Free energy of the spin-½ anisotropic XY ferromagnet in a field on the stacked Lieb lattice at T = 8

The infinite stacked Lieb lattice has sites A, B and C in each cell (x,y,z). The bonds are A–A(0,0,1), A–B, A–B(−1,0,0), A–C, A–C(0,−1,0), B–B(0,0,1), C–C(0,0,1) and their translates, where a bare letter means cell 0. Each site has Pauli matrices X, Y, Z, and H is the sum of −2 XᵢXⱼ − YᵢYⱼ over bonds and −Zᵢ over sites. Bound f = −T ln tr e^(−H/T) per site.

Bounds are rounded outwards (lower ones down, upper ones up). Gaps and their scale Δ come from the printed numbers, and Δ is rounded up.

Cover the lattice with copies of a tile of N sites. The product of their Gibbs states gives Nf ≤ −T ln tr e^(−H_tile/T) + ⟨cut bonds⟩ (Gibbs–Bogoliubov). For a lower bound, put bonds related by H's symmetries in one class, and divide each coupling in the tile by the share of its class that the tiles keep. H is then the mean of that tiling's symmetric images, and as f is concave in H, Nf is at least the scaled tile's free energy.

The tile 1 = A, 2 = B, 3 = C has these levels.
even number of ↓: on ↑↑↑, ↑↓↓, ↓↑↓, ↓↓↑, [−3, 0, −1, −1; 0, 1, −3, −3; −1, −3, 1, 0; −1, −3, 0, 1] gives −4.177, −2.187, 1, 5.364
odd number of ↓: on ↑↑↓, ↑↓↑, ↓↑↑, ↓↓↓, [−1, 0, −3, −1; 0, −1, −3, −1; −3, −3, −1, 0; −1, −1, 0, 3] gives −5.364, −1, 2.187, 4.177
With them unrounded, the trace is e^(0.67) + e^(0.52) + e^(0.27) + e^(1/8) + e^(−1/8) + … ≈ 8.8363, and the cut bonds average zero, so f ≤ −5.8103. It lacks a class of bond, and so gives no lower bound.

These are the bounds from the most compact tiles found, with times that leave out that search.
N | bonds kept | f ≥ | f ≤ | time
3 | 2 of 7 | – | −5.8103 | <0.01 s
6 | 7 of 14 | −7.0680 | −5.9699 | 0.02 s
9 | 12 of 21 | −6.9146 | −6.0227 | 0.1 s

Now order the sites by z, then y, then x, then letter. Give each a shield, a few earlier sites, and let h be its bonds to earlier sites plus its field. By strong subadditivity, f is at least the mean over sites of ⟨h⟩ − T[S(site and shield) − S(shield)]. Each term alone is at least −T ln λmax(R), where R is e^(−h/T) traced over the site.
A has the earlier neighbours B(−1,0,0), C(0,−1,0), A(0,0,−1), and R has eigenvalues 2.092 (×2), 2.097 (×2), 2.180, 2.193, 2.665, 2.667. Its shield then grows by C(0,0,−1).
B has the earlier neighbours A, B(0,0,−1), and R has eigenvalues 2.016, 2.080, 2.273, 2.337. Its shield then grows by C(1,−1,0), A(1,0,−1).
C has the earlier neighbours A, C(0,0,−1), and R has eigenvalues 2.016, 2.080, 2.273, 2.337. Its shield then grows by A(0,1,−1), B(0,1,−1).
So −(8/3) ln(2.667 × 2.337 × 2.337) gives f ≥ −7.15. The Markov entropy decomposition instead minimizes that mean over density matrices that agree wherever their images under H's symmetries overlap, with shields grown to k sites. Its gap to the best tiling's f ≤ −6.0227 is given relative to Δ = 0.948, the most that the best lower bound lets f lie below −T ln 2.
k | unknown averages | f ≥ | gap/Δ | time
2 | 56 | −6.9375 | 96% | 0.3 s
3 | 129 | −6.5544 | 56% | 0.3 s
4 | 586 | −6.4928 | 50% | 2 s

These are some uncertified averages in the density matrices that attain those bounds.
average | k = 2 | k = 3 | k = 4
⟨XX⟩ on A, A(0,0,1) | 0.512 | 0.413 | 0.405
⟨YY⟩ on A, A(0,0,1) | 0.064 | 0.112 | 0.109
⟨XX⟩ on A, B | 0.510 | 0.432 | 0.397
⟨YY⟩ on A, B | 0.067 | 0.089 | 0.076
⟨XX⟩ on B, B(0,0,1) | 0.509 | 0.368 | 0.343
⟨YY⟩ on B, B(0,0,1) | 0.066 | 0.114 | 0.115
⟨Z⟩ on A | 0.082 | 0.091 | 0.093
⟨Z⟩ on B | 0.095 | 0.104 | 0.104
⟨XX⟩ on B(−1,0,0), C(0,−1,0) | 0.960 | 0.427 | 0.240

With translations as the only lattice symmetry, k = 3 gives −6.7625. For comparison, the high-temperature series −T ln 2 − (19/3)T⁻¹ − (11/6)T⁻³ is no bound. It is set beside the bounds on f here.
T | k = 3 ≥ | tiles ≤ | series
32 | −22.388 | −22.300 | −22.379
16 | −11.534 | −11.329 | −11.487
8 | −6.555 | −6.022 | −6.340
4 | −4.990 | −3.713 | −4.385
2 | −4.859 | −3.045 | −4.782